A one-dimensional cluster A₂B₂C with contact forces

The real line holds two bosons A of mass 2, two bosons B of mass 1 and one particle C of mass 2. H = Σpᵢ²/2mᵢ + Σgᵢⱼδ(xᵢ − xⱼ) over ten pairs (ħ = 1), where g(AA) = −1, g(AB) = −1, g(AC) = −1, g(BB) = 1 and g(BC) = −2. Is A₂B₂C stable, and where is the bottom E of its spectrum?

Decimal bounds, including those on the margin of stability, are rounded outwards (lower ones down, upper ones up). Percentages come from the printed bounds.

A pair of reduced mass μ has the cusp exp(−κ|x|), with κ = −μg: κ(AA) = 1 × 1 = 1, κ(AB) = 1 × 2/3 = 2/3, κ(AC) = 1 × 1 = 1, κ(BB) = −1 × 1/2 = −1/2 and κ(BC) = 2 × 2/3 = 4/3. So A₂ is bound at −½ × 1 × 1 = −1/2, AB is bound at −½ × 2/3 × 1 = −1/3, AC is bound at −½ × 1 × 1 = −1/2 and BC is bound at −½ × 4/3 × 2 = −4/3.

Hall–Post: the internal kinetic energy is the sum of the pairs' relative ones with weights (mᵢ + mⱼ)/8, and each weight divides that pair's energy. Dropping the BB repulsion leaves E ≥ −(1/2)/(1/2) − 4 × (1/3)/(3/8) − 2 × (1/2)/(1/2) − 2 × (4/3)/(3/8) = −41/3 ≥ −13.6667.

Barta: E is at least the least Hψ/ψ of any positive ψ. The product ψ of the ten cusps cancels every δ, and decays in each gap at the rate a = Σκ of the pairs spanning it. With vᵢ = −∂ᵢ ln ψ/mᵢ, the 16 orderings up to reflection have
ordering | a | v | Hψ/ψ = −Σ½mv² | probability, rounded to sum to 1
AABBC | 10/3, 14/3, 25/6, 14/3 | −5/3, −2/3, 1/2, −1/2, 7/3 | −107/12 | 0.0387
AABCB | 10/3, 14/3, 25/6, 13/6 | −5/3, −2/3, 1/2, 1, 13/6 | −241/36 | 0.0834
AACBB | 10/3, 14/3, 16/3, 13/6 | −5/3, −2/3, −1/3, 19/6, 13/6 | −385/36 | 0.0651
ABABC | 10/3, 25/6, 25/6, 14/3 | −5/3, −5/6, 0, −1/2, 7/3 | −313/36 | 0.0434
ABACB | 10/3, 25/6, 25/6, 13/6 | −5/3, −5/6, 0, 1, 13/6 | −233/36 | 0.0934
ABBAC | 10/3, 25/6, 6, 14/3 | −5/3, −5/6, −11/6, 2/3, 7/3 | −385/36 | 0.0301
ABBCA | 10/3, 25/6, 6, 10/3 | −5/3, −5/6, −11/6, 4/3, 5/3 | −337/36 | 0.0421
ABCAB | 10/3, 25/6, 25/6, 13/6 | −5/3, −5/6, 0, 1, 13/6 | −233/36 | 0.0934
ABCBA | 10/3, 25/6, 25/6, 10/3 | −5/3, −5/6, 0, 5/6, 5/3 | −25/4 | 0.0303
ACABB | 10/3, 6, 16/3, 13/6 | −5/3, −4/3, 1/3, 19/6, 13/6 | −433/36 | 0.0507
ACBAB | 10/3, 6, 25/6, 13/6 | −5/3, −4/3, 11/6, 1, 13/6 | −115/12 | 0.0648
BAABC | 13/6, 25/6, 25/6, 14/3 | −13/6, −1, 0, −1/2, 7/3 | −107/12 | 0.0667
BAACB | 13/6, 25/6, 25/6, 13/6 | −13/6, −1, 0, 1, 13/6 | −241/36 | 0.1436
BABAC | 13/6, 25/6, 6, 14/3 | −13/6, −1, −11/6, 2/3, 7/3 | −131/12 | 0.0463
BACAB | 13/6, 25/6, 25/6, 13/6 | −13/6, −1, 0, 1, 13/6 | −241/36 | 0.0718
BBAAC | 13/6, 16/3, 6, 14/3 | −13/6, −19/6, −1/3, 2/3, 7/3 | −481/36 | 0.0362
The least value, in BBAAC, proves E ≥ −481/36 ≥ −13.3612. The probabilities go as 1/Πa, halved for ABCBA and BACAB with no separate mirror image, and averaging with their unrounded values gives E ≤ −8.3478.

The v need not be a gradient. Squaring ∂ᵢ + mᵢvᵢ proves E ≥ −max Σ½mv² whenever the separation speeds of two neighbours, before and after their exchange, add up to at least −2g: 2 for AA, 2 for AB, 2 for AC, −2 for BB and 4 for BC. The optimum rounds to this, with v reversed and negated in mirror images.
ordering | v | Σ½mv²
AABBC | −1.66, −0.66, 0.56, −0.44, 2.26 | 8.5524
AABCB | −1.78, −0.78, 0.04, 1.25, 2.55 | 8.59135
AACBB | −1.64, −0.64, −0.01, 2.78, 1.78 | 8.5477
ABABC | −1.73, −0.82, −0.04, −0.18, 2.28 | 8.5453
ABACB | −1.81, −1.17, 0.01, 1.08, 2.62 | 8.55925
ABBAC | −1.63, −0.54, −1.54, 0.6, 2.06 | 8.5921
ABBCA | −1.67, −0.66, −1.66, 1.15, 1.69 | 8.5631
ABCAB | −1.86, −1.36, 0.19, 1.12, 2.42 | 8.6031
ABCBA | −1.89, −1.19, 0, 1.19, 1.89 | 8.5603
ACABB | −1.62, −0.95, 0.42, 2.64, 1.64 | 8.5329
ACBAB | −1.72, −1.11, 1.34, 1.12, 2.11 | 8.56875
BAABC | −2.18, −1.09, −0.09, 0.04, 2.23 | 8.5461
BAACB | −2.4, −1.04, −0.04, 0.93, 2.74 | 8.5819
BABAC | −2, −1.09, −1.21, 0.66, 2.05 | 8.55825
BACAB | −2.53, −1.03, 0, 1.03, 2.53 | 8.5227
BBAAC | −1.55, −2.55, −0.43, 0.57, 1.9 | 8.5723
In BAACB, for instance, BA has 1.36 + 0.64 = 2 with ABACB, AA has 2 × 1 = 2, AC has 0.97 + 1.03 = 2 with BACAB and CB has 1.81 + 2.19 = 4 with BAABC. Hence E ≥ −8.6031.

For an upper bound, let the rate in a gap depend freely on the two groups that it separates: a = 3.4 for A–AB₂C, 2.3 for B–A₂BC, 4.5 for C–A₂B₂, 4.8 for A₂–B₂C, 4.4 for AB–ABC, 5.8 for AC–AB₂, 5 for B₂–A₂C and 4.4 for BC–A₂B.
ordering | probability, rounded to sum to 1 | v | Σ½mv² | contacts Σga
AABBC | 0.0410 | −1.7, −0.7, 0.4, −0.1, 2.25 | 8.528 | −3.4 − 4.8 + 4.4 − 9 = −12.8
AABCB | 0.0803 | −1.7, −0.7, 0.4, 1.05, 2.3 | 7.208 | −3.4 − 4.8 − 8.8 − 4.6 = −21.6
AACBB | 0.0706 | −1.7, −0.7, −0.1, 2.7, 2.3 | 9.680 | −3.4 − 4.8 − 10 + 2.3 = −15.9
ABABC | 0.0448 | −1.7, −1, 0, −0.1, 2.25 | 8.458 | −3.4 − 4.4 − 4.4 − 9 = −21.2
ABACB | 0.0876 | −1.7, −1, 0, 1.05, 2.3 | 7.138 | −3.4 − 4.4 − 4.4 − 4.6 = −16.8
ABBAC | 0.0339 | −1.7, −1, −1.4, 0.65, 2.25 | 9.855 | −3.4 + 4.4 − 5.8 − 4.5 = −9.3
ABBCA | 0.0449 | −1.7, −1, −1.4, 1.2, 1.7 | 8.700 | −3.4 + 4.4 − 11.6 − 3.4 = −14
ABCAB | 0.0876 | −1.7, −1, 0, 1.05, 2.3 | 7.138 | −3.4 − 8.8 − 4.4 − 2.3 = −18.9
ABCBA | 0.0296 | −1.7, −1, 0, 1, 1.7 | 6.780 | −3.4 − 8.8 − 8.8 − 3.4 = −24.4
ACABB | 0.0585 | −1.7, −1.2, 0.4, 2.7, 2.3 | 10.78 | −3.4 − 5.8 − 5 + 2.3 = −11.9
ACBAB | 0.0664 | −1.7, −1.2, 1.4, 1.05, 2.3 | 9.058 | −3.4 − 11.6 − 4.4 − 2.3 = −21.7
BAABC | 0.0662 | −2.3, −1.05, 0, −0.1, 2.25 | 8.815 | −2.3 − 4.4 − 4.4 − 9 = −20.1
BAACB | 0.1295 | −2.3, −1.05, 0, 1.05, 2.3 | 7.495 | −2.3 − 4.4 − 4.4 − 4.6 = −15.7
BABAC | 0.0502 | −2.3, −1.05, −1.4, 0.65, 2.25 | 10.21 | −2.3 − 4.4 − 5.8 − 4.5 = −17
BACAB | 0.0647 | −2.3, −1.05, 0, 1.05, 2.3 | 7.495 | −2.3 − 4.4 − 4.4 − 2.3 = −13.4
BBAAC | 0.0442 | −2.3, −2.7, −0.4, 0.65, 2.25 | 11.94 | 2.3 − 5 − 5.8 − 4.5 = −13
The unrounded entries give E ≤ −8.4422, and sums of 3, 8 and 24 such functions, with identical particles told apart and then symmetrized, give −8.4686, −8.4860 and −8.4946 (3.4 s).

Against E ≤ −8.4946, relative gaps are 61% for Hall–Post, 57% for Barta and 0.81% for the unrounded v, whose bound is −8.5637 (40 ms). Dropping the BB repulsion lowers that to −9.547. Uncertified, the optimum's multipliers (and the trial state) give probability 0.115 (0.121) to BAACB, 0.079 (0.084) to ABCAB and 0.077 (0.083) to ABACB, the trial state's three likeliest orderings, while ⟨δ⟩ is 1.77 (1.79) for AA, 1.40 (1.40) for AB, 1.88 (1.88) for AC, 0.83 (0.89) for BB and 1.71 (1.69) for BC.

The same bound on the fragments gives thresholds of at least −5.6311 for B + A₂BC, at least −4.5103 for A + AB₂C, at least −3.1149 for AB + ABC, at least −2.8830 for BC + A₂B, at least −2.7500 for A₂ + B₂C, at least −2.2115 for C + A₂B₂, −2 for B₂ + A₂C and at least −1.0359 for AC + AB₂. So A₂B₂C is stable, by at least 2.8635, or about 34% of |E|.